Onsager's lower bound for In²⁹⁺

In²⁹⁺ (calcium-like indium) has 20 electrons and a fixed nucleus, with H = Σᵢ(−½∇ᵢ² − 49/rᵢ) + W (continuum, nonrelativistic, atomic units), where W sums 1/rᵢⱼ over 190 pairs. Bound its lowest energy E by replacing W with a one-electron potential.

Bounds are rounded outwards (lower ones down, upper ones up). Gaps and percentages come from the printed numbers.

The Hartree–Fock determinant [Ar] 3d² ³F gives E ≤ −5168.9. Its repulsion, 888.4, is a spherical Hartree energy of 998.1 less X = 109.7 for exchange and self-interaction. Dropping W leaves hydrogenic shells with 2, 8 and 10 electrons, so E ≥ −49²(2/2 + 8/8 + 10/18) ≥ −6135.9.

Smear each electron into a unit cloud ∝ exp(−|x − xᵢ|²/s²). By Newton's theorem two clouds repel by at most 1/rᵢⱼ, and the 20 clouds minus any screening charge σ have positive Coulomb energy, a square that we drop. If σ is a sum of Gaussians with charges q and radii a,

W ≥ Σᵢu(rᵢ) − D,  u(r) = Σq erf(r/√(a² + s²))/r − 1/(√(2π)s),  D = ΣΣqq′/√(π(a² + a′²)).

The electrons are now independent, so E is at least the sum of the 20 lowest levels of −½∇² − 49/r + u, less D. One Gaussian, with q = 17.9, a = 0.15 and s = 0.059, makes u = 17.9 erf(r/√0.025981)/r − 1/(0.059√(2π)) and D = 17.9²/(0.15√(2π)) ≤ 852.17. Sturm counts bound the levels from below, per electron: 1s² −1083.91, 2s² −203.85, 2p⁶ −198.40, 3s² −77.01, 3p⁶ −73.63, 3d² −65.73, so E ≥ −4493.18 − 852.17 ≥ −5345.4.

Mean radii run from 0.031 to 0.33, so let each electron take, at each r, the allowed s that makes u largest. Each row refits the parameters (the first four rows start from the later ones), and its gap is measured from −5168.9.

Gaussians in σ | total charge | allowed widths | E ≥ | gap | gap/X | seconds
1 | 17.9 | 0.059 | −5345.4 | 176.5 | 1.61 | 1
3 | 19.9 | 0.053 | −5323.0 | 154.1 | 1.40 | 0.9
3 | 20 | 0.037, 0.1 | −5285.3 | 116.4 | 1.06 | 1
3 | 20.1 | 0.028, 0.052, 0.12 | −5276.2 | 107.3 | 0.978 | 1
1 | 17 | all | −5308.0 | 139.1 | 1.27 | 0.7
2 | 19.7 | all | −5269.8 | 100.9 | 0.920 | 0.6
3 | 19.8 | all | −5267.1 | 98.2 | 0.895 | 2

Of the first row's gap, more Gaussians alone remove 13%, free widths alone 21%, and both 44%.

With the single width 0.053, (q, a) = (1.5, 0.057), (6.3, 0.095), (12.1, 0.26) gives D ≤ 891.01 and, per electron, the lower bounds 1s² −1073.24, 2s² −202.53, 2p⁶ −195.57, 3s² −74.68, 3p⁶ −71.40, 3d² −64.62, so E ≥ −4431.96 − 891.01 ≥ −5323.0.

The last row's (q, a) = (1.9, 0.032), (6.7, 0.094), (11.2, 0.28) gives D ≤ 930.80 (the unrounded sum of self-energies near 45.0, 191, 179 and cross terms near 145, 85.2, 287). At a few radii, with one term for each Gaussian and the smeared electron's self-energy last, adding the terms as rounded:

r | best s | u(r) | screened charge 49 − ru
0.02 | 0.022 | 51 + 77 + 45 − 18 = 155 | 45.9
0.05 | 0.031 | 33.7 + 70.4 + 44.4 − 12.9 = 135.6 | 42.2
0.1 | 0.048 | 18.7 + 54.9 + 42.7 − 8.3 = 108.0 | 38.2
0.2 | 0.085 | 9.5 + 32.6 + 37.3 − 4.7 = 74.7 | 34.1
0.5 | 0.21 | 3.80 + 13.37 + 21.43 − 1.90 = 36.70 | 30.7

Its lowest levels, beside those of the bare nucleus:

subshell | electrons | −49²/2n² | level ≥ | running sum
1s | 2 | −1201 | −1052.87 | −2105.74
2s | 2 | −300 | −200.06 | −2505.86
2p | 6 | −300 | −191.81 | −3656.72
3s | 2 | −133 | −71.69 | −3800.10
3p | 6 | −133 | −68.43 | −4210.68
3d | 2 | −133 | −62.81 | −4336.30

So E ≥ −4336.30 − 930.80 ≥ −5267.1, and the gap of 98.2 is 1.9% of the upper bound's size and 11% of the repulsion. Deleting each Gaussian in turn, without refitting, costs 44, 208 and 187.

Evaluating each step in the determinant splits the gap (uncertified):

source | first row | last row
smearing | 87.9 | 44.6
square: clouds about their spherical mean | 65.1 | 52.6
square: that mean minus σ | 19.9 | 0.1
the rest: orbital relaxation, mesh and rounding | 3.6 | 0.9

The hole energy, u minus the potential of σ, stands in for exchange. Per electron:

orbital | ⟨r⟩ | s there | exchange | hole energy | ratio
1s | 0.031 | 0.025 | −16.9 | −25.4 | 1.5
2s | 0.13 | 0.058 | −6.29 | −11.1 | 1.8
2p | 0.11 | 0.051 | −6.22 | −12.5 | 2.0
3s | 0.33 | 0.13 | −2.76 | −5.15 | 1.9
3p | 0.32 | 0.13 | −2.50 | −5.42 | 2.2
3d | 0.28 | 0.11 | −2.71 | −5.66 | 2.1

Summed over the determinant's electrons, hole energies overshoot exchange by 17, 47 and 28 in shells n = 1, 2 and 3. The gap is 1.6 times the 3d orbital's binding energy, 61.0.